Three-spin clusters in a Heisenberg magnet on a graph of seven sites and twelve bonds

Site i has spin sᵢ and spin vector Sᵢ (ħ = 1). Enclose the lowest eigenvalue E₀ of
  (a) H = S₁·S₂ + S₁·S₃ + S₂·S₃ + S₂·S₄ + S₂·S₅ + S₃·S₄ + S₃·S₅ + S₃·S₆ + S₃·S₇ + S₄·S₅ + S₄·S₇ + S₅·S₆, with all spins 1/2
  (b) H = 2S₁·S₂ + 5S₁·S₃ + 2S₂·S₃ + 4S₂·S₄ + 4S₂·S₅ + 2S₃·S₄ + 2S₃·S₅ + 5S₃·S₆ + 5S₃·S₇ + 4S₄·S₅ + 2S₄·S₇ + 2S₅·S₆, with all spins 1/2
  (c) H = 3S₁·S₂ + 4S₁·S₃ + 3S₂·S₃ + 4S₂·S₄ + 4S₂·S₅ + 3S₃·S₄ + 3S₃·S₅ + 4S₃·S₆ + 4S₃·S₇ + 4S₄·S₅ + 3S₄·S₇ + 3S₅·S₆, with all spins 1/2

Bounds are rounded outwards (lower ones down, upper ones up). Percentages come from the rounded numbers as printed.

(a) Giving each term its own lowest eigenvalue, E₀ ≥ −9. On the doublets of three spins ½, the swaps 2Sᵢ·Sⱼ + ½ act as reflections in mirrors 60° apart. So a cluster with couplings u, v, w has the levels −(u + v + w)/4 ± R/2, with R² = u² + v² + w² − uv − uw − vw, and a quartet at (u + v + w)/4. Split H into these parts:
  S₁·S₂ + S₁·S₃ + S₂·S₃ has R² = 1 + 1 + 1 − 1 − 1 − 1 = 0, minimum −3/4
  S₂·S₄ + S₂·S₅ + S₄·S₅ has R² = 0, minimum −3/4
  S₃·S₄ + S₃·S₇ + S₄·S₇ has R² = 0, minimum −3/4
  S₃·S₅ + S₃·S₆ + S₅·S₆ has R² = 0, minimum −3/4
So E₀ ≥ −3.

For an upper bound, take 5a + 3b + 2c, where a = (1,2)(3,6)(4,5), b = (1,2)(3,5)(6,7), c = (1,2)(3,7)(4,5) are products of singlets (↑↓ − ↓↑)/√2, with the free spin up. Between two of them, Sᵢ·Sⱼ is −3/4 or 3/4 times the overlap if their bonds link i to j in an odd or even number of steps, and otherwise 0. So
  ⟨a|H|a⟩ = (3/4)(−1 − 1 − 1) = −9/4
  ⟨a|b⟩ = −1/4, ⟨a|H|b⟩ = (−3/16)(−1 + 1 − 1 − 1 + 1 − 1 + 1 + 1) = 0
  ⟨a|c⟩ = 1/2, ⟨a|H|c⟩ = (3/8)(−1 − 1 − 1 − 1) = −3/2
  ⟨b|H|b⟩ = (3/4)(−1 − 1) = −3/2
  ⟨b|c⟩ = 1/4, ⟨b|H|c⟩ = (3/16)(−1 + 1 − 1 + 1 − 1 − 1 − 1 − 1) = −3/4
  ⟨c|H|c⟩ = (3/4)(−1 − 1 − 1) = −9/4
and ⟨H⟩ = [25·(−9/4) + 20·(−3/2) + 9·(−3/2) + 12·(−3/4) + 4·(−9/4)]/[25 + 30·(−1/4) + 20·(1/2) + 9 + 12·(1/4) + 4] = −157/58 ≤ −2.7068.

Hence −3 ≤ E₀ ≤ −2.7068, a gap of 11% of the trial energy's depth below the spectrum's mean (at 0). Numerically (uncertified) E₀ ≈ −2.7645, so the lower bound has 80% of the slack.

(b) Term by term, E₀ ≥ −117/4. Split H into these parts:
  2S₁·S₂ + 2S₁·S₃ + 2S₂·S₃ has R² = 4 + 4 + 4 − 4 − 4 − 4 = 0, minimum −3/2
  (3/2)S₁·S₃ + (3/2)S₃·S₆ has R² = 9/4 + 9/4 − 9/4 = 9/4, minimum −3/2
  (3/2)S₁·S₃ + (3/2)S₃·S₇ has R² = 9/4, minimum −3/2
  4S₂·S₄ + 4S₂·S₅ + 4S₄·S₅ has R² = 16 + 16 + 16 − 16 − 16 − 16 = 0, minimum −3
  2S₃·S₄ + 2S₃·S₇ + 2S₄·S₇ has R² = 0, minimum −3/2
  2S₃·S₅ + 2S₃·S₆ + 2S₅·S₆ has R² = 0, minimum −3/2
  (3/2)S₃·S₆ + (3/2)S₃·S₇ has R² = 9/4, minimum −3/2
The shared terms add up: 2 + 3/2 + 3/2 = 5 for S₁·S₃; 3/2 + 2 + 3/2 = 5 for S₃·S₆, S₃·S₇. So E₀ ≥ −12.

For an upper bound, take a + b − c + d, where a = (1,2)(3,6)(4,5), b = (1,2)(3,7)(4,5), c = (1,3)(2,4)(5,6), d = (2,4)(3,7)(5,6). So
  ⟨a|H|a⟩ = (3/4)(−2 − 5 − 4) = −33/4
  ⟨a|b⟩ = 1/2, ⟨a|H|b⟩ = (3/8)(−2 − 5 − 5 − 4) = −6
  ⟨a|c⟩ = −1/4, ⟨a|H|c⟩ = (−3/16)(−2 − 5 + 2 − 4 + 4 − 2 + 2 − 5 − 4 − 2) = 3
  ⟨a|d⟩ = 1/8, ⟨a|H|d⟩ = (3/32)(−2 − 5 + 2 − 4 + 4 − 2 + 2 − 5 − 5 − 4 + 2 − 2) = −57/32
  ⟨b|H|b⟩ = (3/4)(−2 − 5 − 4) = −33/4
  ⟨b|c⟩ = −1/8, ⟨b|H|c⟩ = (−3/32)(−2 − 5 + 2 − 4 + 4 − 2 + 2 − 5 − 5 − 4 + 2 − 2) = 57/32
  ⟨b|d⟩ = 1/4, ⟨b|H|d⟩ = (3/16)(−2 − 4 + 4 − 5 − 4 − 2) = −39/16
  ⟨c|H|c⟩ = (3/4)(−5 − 4 − 2) = −33/4
  ⟨c|d⟩ = −1/2, ⟨c|H|d⟩ = (−3/8)(−5 − 4 − 5 − 2) = 6
  ⟨d|H|d⟩ = (3/4)(−4 − 5 − 2) = −33/4
and ⟨H⟩ = [−33/4 + 2·(−6) − 2·3 + 2·(−57/32) − 33/4 − 2·(57/32) + 2·(−39/16) − 33/4 − 2·6 − 33/4]/[1 + 2·(1/2) − 2·(−1/4) + 2·(1/8) + 1 − 2·(−1/8) + 2·(1/4) + 1 − 2·(−1/2) + 1] = −10.

Hence −12 ≤ E₀ ≤ −10, a gap of 20% of the trial energy's depth below the spectrum's mean (at 0). Numerically E₀ ≈ −10.1482, so the lower bound has 93% of the slack.

(c) Term by term, E₀ ≥ −63/2. Split H into these parts:
  3S₁·S₂ + 3S₁·S₃ + 3S₂·S₃ has R² = 9 + 9 + 9 − 9 − 9 − 9 = 0, minimum −9/4
  (1/2)S₁·S₃ + (1/2)S₃·S₆ has R² = 1/4 + 1/4 − 1/4 = 1/4, minimum −1/2
  (1/2)S₁·S₃ + (1/2)S₃·S₇ has R² = 1/4, minimum −1/2
  4S₂·S₄ + 4S₂·S₅ + 4S₄·S₅ has R² = 0, minimum −3
  3S₃·S₄ + 3S₃·S₇ + 3S₄·S₇ has R² = 0, minimum −9/4
  3S₃·S₅ + 3S₃·S₆ + 3S₅·S₆ has R² = 0, minimum −9/4
  (1/2)S₃·S₆ + (1/2)S₃·S₇ has R² = 1/4, minimum −1/2
Here 3 + 1/2 + 1/2 = 4 for S₁·S₃; 1/2 + 3 + 1/2 = 4 for S₃·S₆, S₃·S₇. So E₀ ≥ −45/4 = −11.25.

For an upper bound, take a + 2b + c, where a = (1,2)(3,6)(4,5), b = (1,2)(3,7)(4,5), c = (1,2)(3,4)(6,7). So
  ⟨a|H|a⟩ = (3/4)(−3 − 4 − 4) = −33/4
  ⟨a|b⟩ = 1/2, ⟨a|H|b⟩ = (3/8)(−3 − 4 − 4 − 4) = −45/8
  ⟨a|c⟩ = 1/4, ⟨a|H|c⟩ = (3/16)(−3 − 3 + 3 − 4 + 4 − 4 − 3 − 3) = −39/16
  ⟨b|H|b⟩ = (3/4)(−3 − 4 − 4) = −33/4
  ⟨b|c⟩ = −1/4, ⟨b|H|c⟩ = (−3/16)(−3 − 3 + 3 + 4 − 4 − 4 + 3 + 3) = 3/16
  ⟨c|H|c⟩ = (3/4)(−3 − 3) = −9/2
and ⟨H⟩ = [−33/4 + 4·(−45/8) + 2·(−39/16) + 4·(−33/4) + 4·(3/16) − 9/2]/[1 + 4·(1/2) + 2·(1/4) + 4 + 4·(−1/4) + 1] = −9.65.

Hence −11.25 ≤ E₀ ≤ −9.65, a gap of 17% of the trial energy's depth below the spectrum's mean (at 0). Numerically E₀ ≈ −9.9240, so the lower bound has 83% of the slack.